Weighted clusters for the spin-1/2 J–Q model on the kagome lattice with fully connected hexagons, J = (0.5, 0.2, 1), Q = 1

Spins 1/2 sit on the infinite kagome lattice with fully connected hexagons. Its 2D cell has three sites (A1 to A3), and A2(0,−1) is A2 shifted by (0,−1) cells. Each cell's 15 bonds form three symmetry classes:
class 1, J₁ = 0.5: A1–A2, A1–A2(0,−1), A1–A3, A1–A3(1,−1), A2–A3, A2–A3(1,0) (making a connected net)
class 2, J₂ = 0.2: A1–A2(−1,0), A1–A2(1,−1), A1–A3(1,0), A1–A3(0,−1), A2–A3(0,1), A2–A3(1,−1) (second neighbours, making separate nets)
class 3, J₃ = 1: A1–A1(1,0), A2–A2(1,−1), A3–A3(0,1) (diameters of the hexagons, making chains)
H = Σ J Sᵢ·Sⱼ − Q Σ R counts each bond once, with Q = 1 and ħ = 1. Each cell has a term R on the rings A1–A2(0,−1)–A1(1,−1)–A2(1,−1), A1–A3–A1(0,1)–A3(1,0) and A2–A3(0,1)–A2(0,1)–A3(1,0). On a ring 1–2–3–4, R = Π₁₂Π₃₄ + Π₁₄Π₂₃, with the singlet projector Πᵢⱼ = 1/4 − Sᵢ·Sⱼ. Bound the ground-state energy per site, e.

Bounds are rounded outwards (lower ones down, upper ones up). Unless stated otherwise, gaps and percentages come from the printed numbers.

Let c₁, c₂, c₃ be the means of ⟨S·S⟩ over each class and r that of ⟨R⟩ over the rings. Then e = c₁ + 0.4 c₂ + c₃ − r. One bond has S·S = −3/4, 1/4 at total spin 0, 1, with levels −0.375, 0.125 in class 1; −0.15, 0.05 in class 2; −0.75, 0.25 in class 3. R lies between 0 and 3/2. Term by term, e ≥ −2 × 0.375 − 2 × 0.15 − 0.75 − 1.5 = −3.3000.

Any state bounds e from above. These repeat a unit along the given cell vectors, perhaps with commuting or disjoint gates on top, so that interval arithmetic can evaluate them on the infinite lattice.
optimized unit | repeated by | e ≤
twelve unentangled spins | (2,0) (0,2) | −0.4906
one 12-site cluster | (2,0) (0,2) | −0.6243
one 12-site cluster joined by three 4-site gates | (2,0) (0,2) | −0.6630

For Anderson's cluster bound, spread one cell's total couplings, 3 for c₁, 1.2 for c₂, 3 for c₃ and −3 for r, over the matching terms in a cluster, to make an operator W. Averaged over its symmetry copies, ⟨W⟩ = 3e in the ground state, so e ≥ λ/3 for its lowest eigenvalue λ. The weights can be tuned, and other terms added with weights that cancel over equivalent places, since neither changes that average. These are five of 38 clusters tried with tuned weights, each the best trade-off of bound and simplicity in its size range, except IV, picked as a weaker contrast:
I, a 5-site simplex with three of its 22 neighbours: A1, A3, A1(−1,0), A2(−1,0), A3(0,−1), A2(0,−1), A3(−1,0), A1(−1,1)
II, a 5-site simplex with five of its 22 neighbours: A1, A3, A1(−1,0), A2(−1,0), A3(0,−1), A2(0,−1), A3(−1,0), A1(−1,1), A2, A2(−1,−1)
III, a tetrahedron with nine of its 19 neighbours: A1, A3, A1(−1,0), A2(−1,0), A1(−1,1), A2, A3(−1,0), A2(−1,1), A3(−1,1), A1(0,1), A1(−2,1), A3(0,1), A2(−2,1)
IV, A1 with eight of its ten neighbours and four further sites: A1, A2, A3, A2(0,−1), A3(1,−1), A2(−1,0), A3(1,0), A3(0,−1), A2(1,−1), A1(0,1), A1(0,−1), A1(1,−1), A1(−1,1)
V, a class-3 bond with ten of its 14 neighbours and four further sites: A1, A1(1,0), A1(−1,0), A1(2,0), A2, A3(1,0), A2(1,−1), A3(1,−1), A1(0,1), A1(1,−1), A3, A2(1,0), A2(0,−1), A3(2,−1), A1(−2,0), A1(3,0)

The table has certified lower bounds on e, with the number of free weights in brackets. The gap is from a row's best bound to the best trial state's energy, relative to 0.5380, that state's depth below the infinite-temperature energy −0.125.
cluster | sites | bonds by class | equal weights | tuned weights | added pair terms | added four-site terms | gap | seconds
I | 8 | 10+7+3 | −1.9774 | −1.1013 (9) | −1.0832 (11) | −1.0231 (61) | 67% | 0.3
II | 10 | 14+9+3 | −1.3920 | −0.9951 (13) | −0.9926 (19) | not run | 61% | 0.4
III | 13 | 18+14+7 | −1.2145 | −0.8857 (19) | −0.8744 (34) | not run | 39% | 3
IV | 13 | 18+12+6 | −1.1006 | −0.9572 (9) | −0.9535 (15) | not run | 54% | 1
V | 16 | 18+16+7 | −1.1724 | −0.8816 (12) | −0.8732 (23) | not run | 39% | 27
On V, tuned weights close 57% of the gap from −1.1724 and added pair terms 1.6%.

Number the sites of V from 1 to 16. Each row's terms share its weight evenly.
for | terms | equal weight | mean in a ground state of that W | tuned weight
c₁ | 1–5, 1–8, 2–6, 2–7 | 2/3 | 0.057 | 2.967
c₁ | 1–11, 1–13, 2–12, 2–14 | 2/3 | −0.101 | 0.371
c₁ | 5–6, 7–8 | 1/3 | 0.061 | 0.617
c₁ | 5–9, 6–9, 7–10, 8–10 | 2/3 | −0.242 | −0.585
c₁ | 5–11, 6–12, 7–14, 8–13 | 2/3 | −0.390 | −0.37
c₂ | 1–6, 1–7, 2–5, 2–8 | 0.3 | −0.091 | 1.925
c₂ | 3–11, 3–13, 4–12, 4–14 | 0.3 | 0.016 | 0.346
c₂ | 5–8, 6–7 | 0.15 | −0.334 | 0.184
c₂ | 9–11, 9–12, 10–13, 10–14 | 0.3 | −0.021 | −0.933
c₂ | 11–13, 12–14 | 0.15 | −0.405 | −0.322
c₃ | 1–2 | 3/7 | −0.503 | 1.281
c₃ | 1–3, 2–4 | 6/7 | −0.235 | 1.002
c₃ | 3–15, 4–16 | 6/7 | −0.684 | 0.014
c₃ | 5–7, 6–8 | 6/7 | −0.100 | 0.703
r | 1–11–9–6, 1–13–10–7, 9–5–2–12, 10–8–2–14 | −2 | 0.363 | −2.138
r | 7–6–12–14, 13–11–5–8 | −1 | 1.131 | −0.862
Equal weights let r be 0.363 on 1–11–9–6 but 1.131 on the equivalent 7–6–12–14. Tuning gives these two terms the weights −0.53 and −0.43, and both means become 0.496 in a mixture of the tuned W's lowest states. For total Sᶻ = 1, 2, 3, 4, 5, W's lowest levels are −2.6447, −2.6447, −2.6447, −2.6432, −2.4571, and no other sector goes below the least of them. With these rounded weights, interval Cholesky factorization proves W ≥ −2.6448, so e ≥ −0.8816.

That optimum still tells apart operators that the lattice makes equivalent. Added terms equalize the sets (a), (b) and (c) in turn, each the best of up to four tried, using five of the eleven further free weights.
set | added terms | mean just before its turn | weight
(a) | S·S on 1–16, 2–15 | −0.043 | 0.084
(a) | S·S on 3–4 | −0.319 | −0.084
(b) | S·S on 1–12, 1–14, 2–11, 2–13 | 0.015 | 0.004
(b) | S·S on 3–5, 3–8, 4–6, 4–7 | 0.048 | 0.3
(b) | S·S on 5–10, 6–10, 7–9, 8–9 | −0.015 | −0.21
(b) | S·S on 5–14, 6–13, 7–11, 8–12 | −0.016 | −0.094
(c) | S·S on 3–12, 3–14, 4–11, 4–13 | −0.087 | −0.102
(c) | S·S on 5–15, 6–16, 7–16, 8–15 | 0.012 | 0.102
The 16 earlier weights are now 3.018, 0.298, 0.691, −0.733, −0.274, 1.874, 0.286, 0.272, −0.975, −0.257, 1.246, 1.043, 0.004, 0.707, −2.224, −0.776. With this rounding, W ≥ −2.6223, so e ≥ −0.8741, a gain of 0.0075. With unrounded weights, the three steps bring 44%, 36% and 20% of the gain. The table's −0.8732 comes from a separate certificate, with all 23 free weights tuned to seven decimals.

The best lower bound is the table's entry for V with added pair terms, whose certificate isn't printed. So −0.8732 ≤ e ≤ −0.6630, which is 0.1724 to 0.3826 below the unentangled state's −0.4906.
uncertified mean | optimum of cluster V | best trial state | difference × coefficient in e
c₁ | −0.0802 | −0.1416 | −0.0614
c₂ | −0.1231 | 0.0830 | 0.0824
c₃ | −0.2375 | −0.3304 | −0.0929
r | 0.5061 | 0.2243 | 0.2818
The last column adds up to 0.2099, which differs from cluster V's gap of 0.2102 owing to rounding.

Retuning cluster III, without added terms, at other values of Q gives these bounds, beside its uncertified means:
Q | e ≥ | c₁ | c₂ | c₃ | r
0.25 | −0.6235 | −0.15 | 0.11 | −0.44 | 0.28
0.5 | −0.7000 | −0.16 | 0.10 | −0.41 | 0.33
0.75 | −0.7874 | −0.16 | 0.08 | −0.38 | 0.37
1.25 | −1.0013 | −0.12 | −0.05 | −0.24 | 0.50
1.5 | −1.1329 | −0.10 | −0.10 | −0.18 | 0.54
2 | −1.4098 | −0.10 | −0.12 | −0.13 | 0.56
Used as a trial state at another Q, the original ground state has energy e + (−r)(Q − 1), which can't be below that row's bound. Since e ≤ −0.6630, Q = 2 gives r ≤ (−1.4098 + 0.6630)/(−1) ≤ 0.747 and Q = 0.25 gives r ≥ (−0.6235 + 0.6630)/0.75 ≥ 0.052.